Which solvable potential comes closest to a power plus a logarithm?

In the continuum in three dimensions, H = −∇² + V(r) (ħ = 1, mass ½), with V(r) = √r + 0.2 ln r. With n radial nodes, bound the levels (n = 1, ℓ = 2), (n = 0, ℓ = 4), (n = 3, ℓ = 0) and (n = 2, ℓ = 3) by pointwise comparison with solvable potentials. Errors, in brackets, are relative to the kinetic energy.

Bounds are rounded outwards (lower ones down, upper ones up). Errors and the gap come from the printed numbers.

Let U be V plus the centrifugal term. If U − W ≥ c everywhere, min–max puts each level above c plus W's level, and U − W ≤ c puts it below. Each c is proved in interval arithmetic, for rounded parameters. Only some of the forms tried are listed. On each side the last is the best, leaving aside any that barely improves on a simpler one. Errors are measured from the middle of the node count's interval.

For n = 1, ℓ = 2, U = √r + 0.2 ln r + 6/r², and a validated node count gives 3.4696 < E < 3.4697, with a kinetic energy near 0.705.
- The Coulomb form, W = s(s − 1)/r² − b/r, has the level −b²/(2n + 2s)². With s = 3 and b = 6.47: W = 6/r² − 6.47/r and U − W ≥ 3.8518, tightest at r ≈ 4.9. Adding −(6.47/8)² ≈ −0.6541 gives E ≥ 3.197 (39%).
- The Pöschl–Teller form, W = α²s(s − 1)/sinh²(αr) − α²b(b + 1) sech²(αr), has the level −α²(b − s − 2n)² if b > s + 2n. With α = 0.13, s = 2.6 and b = 11.4: W = 0.070304/sinh²(0.13r) − 2.388984 sech²(0.13r) and U − W ≥ 4.2341, tightest at r ≈ 2.6 and 7.8. Adding −(0.13·6.8)² ≈ −0.7815 gives E ≥ 3.452 (2.5%).
- From below, the search found no gain from moving s away from 3 in the Coulomb form.
- The oscillator form, W = s(s − 1)/r² + b²r², has the level b(4n + 2s + 1). With s = 3 and b = 0.133: W = 6/r² + 0.017689r² and U − W ≤ 2.1766, tightest at r ≈ 6.5. Adding 0.133·11 ≈ 1.4630 gives E ≤ 3.640 (24%).
- The trigonometric Rosen–Morse form, W = s(s − 1)α²/sin²(αr) − bα cot(αr), has the level −b²/(2n + 2s)² + α²(n + s)² inside a wall at π/α. With α = 0.18, s = 3.89 and b = 6.22: W = 0.36424404/sin²(0.18r) − 1.1196 cot(0.18r) and U − W ≤ 3.117, tightest at r ≈ 2.5 and 7.5. Adding 0.8802² − (6.22/9.78)² ≈ 0.3703 gives E ≤ 3.488 (2.6%).
- From above, the search found no gain from moving s away from 3 in the oscillator form.
The gap is 5.1%. This is how far the two best curves lie from U:
r | 1.8 | 2.9 | 6.6 | 8.3 | 10
probability inside r | 2% | 14% | 49% | 84% | 98%
Pöschl–Teller, below | 0.0790 | 0.0026 | 0.0092 | 0.0030 | 0.0393
trigonometric Rosen–Morse, above | 0.0660 | 0.0064 | 0.0053 | 0.0059 | 0.0795

For n = 0, ℓ = 4, U = √r + 0.2 ln r + 20/r², and a validated node count gives 3.58078 < E < 3.58079, with a kinetic energy near 0.724.
- Coulomb, with s = 5 and b = 8.47: W = 20/r² − 8.47/r and U − W ≥ 4.2194, tightest at r ≈ 6.0. Adding −(8.47/10)² ≈ −0.71741 gives E ≥ 3.501 (11%).
- Pöschl–Teller, with α = 0.1, s = 4.36 and b = 15.1: W = 0.146496/sinh²(0.1r) − 2.4311 sech²(0.1r) and U − W ≥ 4.73004, tightest at r ≈ 4.9 and 8.3. Adding −(0.1·10.74)² ≈ −1.15348 gives E ≥ 3.5765 (0.59%).
- Oscillator, with s = 5 and b = 0.133: W = 20/r² + 0.017689r² and U − W ≤ 2.1766, tightest at r ≈ 6.5. Adding 0.133·11 ≈ 1.4630 gives E ≤ 3.640 (8.2%).
- Trigonometric Rosen–Morse, with α = 0.14, s = 6.19 and b = 9.53: W = 0.62967156/sin²(0.14r) − 1.3342 cot(0.14r) and U − W ≤ 3.42567, tightest at r ≈ 4.5 and 7.7. Adding 0.8666² − (9.53/12.38)² ≈ 0.15842 gives E ≤ 3.5841 (0.46%).

For n = 3, ℓ = 0, U = √r + 0.2 ln r, and a validated node count gives 3.8323 < E < 3.8324, with a kinetic energy near 0.771.
- Pöschl–Teller, with α = 0.15, s = 0.79 and b = 11.3: W = −0.00373275/sinh²(0.15r) − 3.127275 sech²(0.15r) and U − W ≥ 4.1783, tightest at r ≈ 0.77 and 9.2. Adding −(0.15·4.51)² ≈ −0.4577 gives E ≥ 3.720 (15%).
- Oscillator, with s = 1 and b = 0.11: W = 0.0121r² and U − W ≤ 2.4708, tightest at r ≈ 8.2. Adding 0.11·15 ≈ 1.6500 gives E ≤ 4.121 (37%).
- Trigonometric Rosen–Morse, with α = 0.19, s = 2.05 and b = 4.44: W = 0.07770525/sin²(0.19r) − 0.8436 cot(0.19r) and U − W ≤ 3.2497, tightest at r ≈ 1.2 and 9.7. Adding 0.9595² − (4.44/10.1)² ≈ 0.7274 gives E ≤ 3.978 (19%).

For n = 2, ℓ = 3, U = √r + 0.2 ln r + 12/r², and a validated node count gives 4.1203 < E < 4.1204, with a kinetic energy near 0.822.
- Coulomb, with s = 4 and b = 10.5: W = 12/r² − 10.5/r and U − W ≥ 4.5348, tightest at r ≈ 6.9. Adding −(10.5/12)² ≈ −0.7656 gives E ≥ 3.769 (43%).
- Pöschl–Teller, with α = 0.098, s = 3.51 and b = 16.5: W = 0.0846122004/sinh²(0.098r) − 2.773155 sech²(0.098r) and U − W ≥ 4.8764, tightest at r ≈ 3.2 and 11. Adding −(0.098·8.99)² ≈ −0.7762 gives E ≥ 4.100 (2.5%).
- Oscillator, with s = 4 and b = 0.101: W = 12/r² + 0.010201r² and U − W ≤ 2.6136, tightest at r ≈ 9.2. Adding 0.101·17 ≈ 1.7170 gives E ≤ 4.331 (26%).
- Trigonometric Rosen–Morse, with α = 0.13, s = 5.36 and b = 9.85: W = 0.39494624/sin²(0.13r) − 1.2805 cot(0.13r) and U − W ≤ 3.6748, tightest at r ≈ 3.3 and 11. Adding 0.9568² − (9.85/14.72)² ≈ 0.4677 gives E ≤ 4.143 (2.8%).

By these comparisons, the step from (n = 1, ℓ = 2) up to (n = 0, ℓ = 4) is between 0.088 and 0.133, which proves their order.